A local energy with a node for a sextic potential on the half-line

(a) A particle on the half-line x > 0, with ψ(0) = 0, has H = −d²/dx² + V with V = 9x⁶ + x⁴/2 + x²/2 (ħ²/2m = 1). E₀ < E₁ < … are its levels. Bound the excited level E₁.
(b) As in (a), with V = 9x⁶ + 9x⁴ + x²/2.

Bounds are rounded outwards (lower ones down, upper ones up). Gaps and percentages come from the rounded numbers as printed.

(a) Writing ψ = xf(x) makes f a radial function in 3 dimensions, with ∇²f = f″ + 2f′/x and weight x².

Let ξ = P exp(−∫W dx) have one node in x > 0. States that vanish at ξ's node form a subspace of codimension one, on which Barta's argument works on each side, so E₁ ≥ inf U with U = Hξ/ξ = V + div W − W² + (2WP′ − ∇²P)/P and div W = W′ + 2W/x. W is chosen to cancel the pole, and primes mean d/dx.

Take P = x² − 1/3 and W = 9x/2. Then
  2WP′ − ∇²P = 18x² − 6 = 18(x² − 1/3)
  V + div W − W² = 9x⁶ + x⁴/2 − 79x²/4 + 27/2
  U = 9x⁶ + x⁴/2 − 79x²/4 + 63/2
  U − 247/12 = 9x⁶ + x⁴/2 − 79x²/4 + 131/12 = (x² − 5/6)²(9x² + 15) + (1/2)(x² − 1)² ≥ 0
so E₁ ≥ 247/12 > 20.58.

Take P = x² − 3/8 and W = 15x³/8 + 211x/64. Then
  2WP′ − ∇²P = 15x⁴/2 + 211x²/16 − 6 = (15x²/2 + 16)(x² − 3/8)
  V + div W − W² = 351x⁶/64 − 3037x⁴/256 − 4073x²/4096 + 633/64
  U = 351x⁶/64 − 3037x⁴/256 + 26647x²/4096 + 1657/64
  U − 207/8 = (351/64)x²(x² − 3037/2808)² + 2027x²/22464 + 1/64 ≥ 0
so E₁ ≥ 207/8 > 25.87.

Take P = x² − 3/8 and W = 2x³ + 51x/16 + 3/(128x). Then
  2WP′ − ∇²P = 8x⁴ + 51x²/4 − 189/32 = (8x² + 63/4)(x² − 3/8)
  V + div W − W² = 5x⁶ − 49x⁴/4 + 63x²/256 + 9639/1024 + 375/(16384x²)
  U = 5x⁶ − 49x⁴/4 + 2111x²/256 + 25767/1024 + 375/(16384x²)
  x²(U − 415/16) = 5x⁸ − 49x⁶/4 + 2111x⁴/256 − 793x²/1024 + 375/16384 = 5(x⁴ − 49x²/40 + 1/16)² + (81/14080)(x² − 55/72)² + 79x⁴/704 ≥ 0
so E₁ ≥ 415/16 > 25.93.

Upper bound. The eigenvalues of H on any two-dimensional subspace, its Ritz values, lie above E₀ and E₁ in turn. Take φ = e^(−5x²/2) and the orthogonal χ = (x² − 3/10)φ. Matrix elements are taken as (g, Hh) = ∫(g′h′ + Vgh). Averaging over the normalized φ², ⟨xⁿ⁺²⟩/⟨xⁿ⟩ = (n + 3)/10, so ⟨x²⟩ = 3/10, ⟨x⁴⟩ = 3/20, ⟨x⁶⟩ = 21/200, ⟨x⁸⟩ = 189/2000 and ⟨x¹⁰⟩ = 2079/20000. Then
  (φ, Hφ) = ⟨9x⁶ + x⁴/2 + 51x²/2⟩ = 189/200 + 3/40 + 153/20 = 867/100
  (φ, Hχ) = ⟨9x⁸ − 11x⁶/5 + 507x⁴/20 − 353x²/20⟩ = 1701/2000 − 231/1000 + 1521/400 − 1059/200 = −873/1000
  (χ, Hχ) = ⟨9x¹⁰ − 49x⁸/10 + 2601x⁶/100 − 7051x⁴/200 + 2459x²/200⟩ = 18711/20000 − 9261/20000 + 54621/20000 − 21153/4000 + 7377/2000 = 8019/5000
  ‖χ‖² = ⟨x⁴ − 3x²/5 + 9/100⟩ = 3/20 − 9/50 + 9/100 = 3/50
The Ritz values solve (E − 867/100)(E − 2673/100) = 254043/20000, so E₀ ≤ 177/10 − √((903/100)² + 254043/20000) < 8.00 and E₁ ≤ 177/10 + √((903/100)² + 254043/20000) < 27.41.

So 25.93 ≤ E₁ ≤ 27.41, a gap of 8.0% of the spacing E₁ − E₀ (18.6). Numerically (uncertified) E₁ ≈ 26.480. On the same scale the lower bounds 20.58, 25.87 and 25.93 miss it by 32%, 3.3% and 3.0%, and the upper by 5.0%.

(b) Take P = x² − 1/3 and W = 9x/2. Then
  2WP′ − ∇²P = 18x² − 6 = 18(x² − 1/3)
  V + div W − W² = 9x⁶ + 9x⁴ − 79x²/4 + 27/2
  U = 9x⁶ + 9x⁴ − 79x²/4 + 63/2
  U − 99/4 = 9x⁶ + 9x⁴ − 79x²/4 + 27/4 = (x² − 1/2)²(9x² + 2) + 16(x² − 5/8)² ≥ 0
so E₁ ≥ 99/4 = 24.75.

Upper bound. Take φ = e^(−3x²) and the orthogonal χ = (x² − 1/4)φ. Averaging over the normalized φ², ⟨xⁿ⁺²⟩/⟨xⁿ⟩ = (n + 3)/12, so ⟨x²⟩ = 1/4, ⟨x⁴⟩ = 5/48, ⟨x⁶⟩ = 35/576, ⟨x⁸⟩ = 35/768 and ⟨x¹⁰⟩ = 385/9216. Then
  (φ, Hφ) = ⟨9x⁶ + 9x⁴ + 73x²/2⟩ = 35/64 + 15/16 + 73/8 = 679/64
  (φ, Hχ) = ⟨9x⁸ + 27x⁶/4 + 137x⁴/4 − 169x²/8⟩ = 105/256 + 105/256 + 685/192 − 169/32 = −343/384
  (χ, Hχ) = ⟨9x¹⁰ + 9x⁸/2 + 521x⁶/16 − 667x⁴/16 + 393x²/32⟩ = 385/1024 + 105/512 + 18235/9216 − 3335/768 + 393/128 = 5933/4608
  ‖χ‖² = ⟨x⁴ − x²/2 + 1/16⟩ = 5/48 − 1/8 + 1/16 = 1/24
The Ritz values solve (E − 679/64)(E − 5933/192) = 117649/6144, so E₀ ≤ 3985/192 − √((487/48)² + 117649/6144) < 9.71 and E₁ ≤ 3985/192 + √((487/48)² + 117649/6144) < 31.81.

So 24.75 ≤ E₁ ≤ 31.81, a gap of 33% of the spacing E₁ − E₀ (21.4). Numerically (uncertified) E₁ ≈ 31.049. On the same scale the lower bound misses it by 29%, and the upper by 3.6%.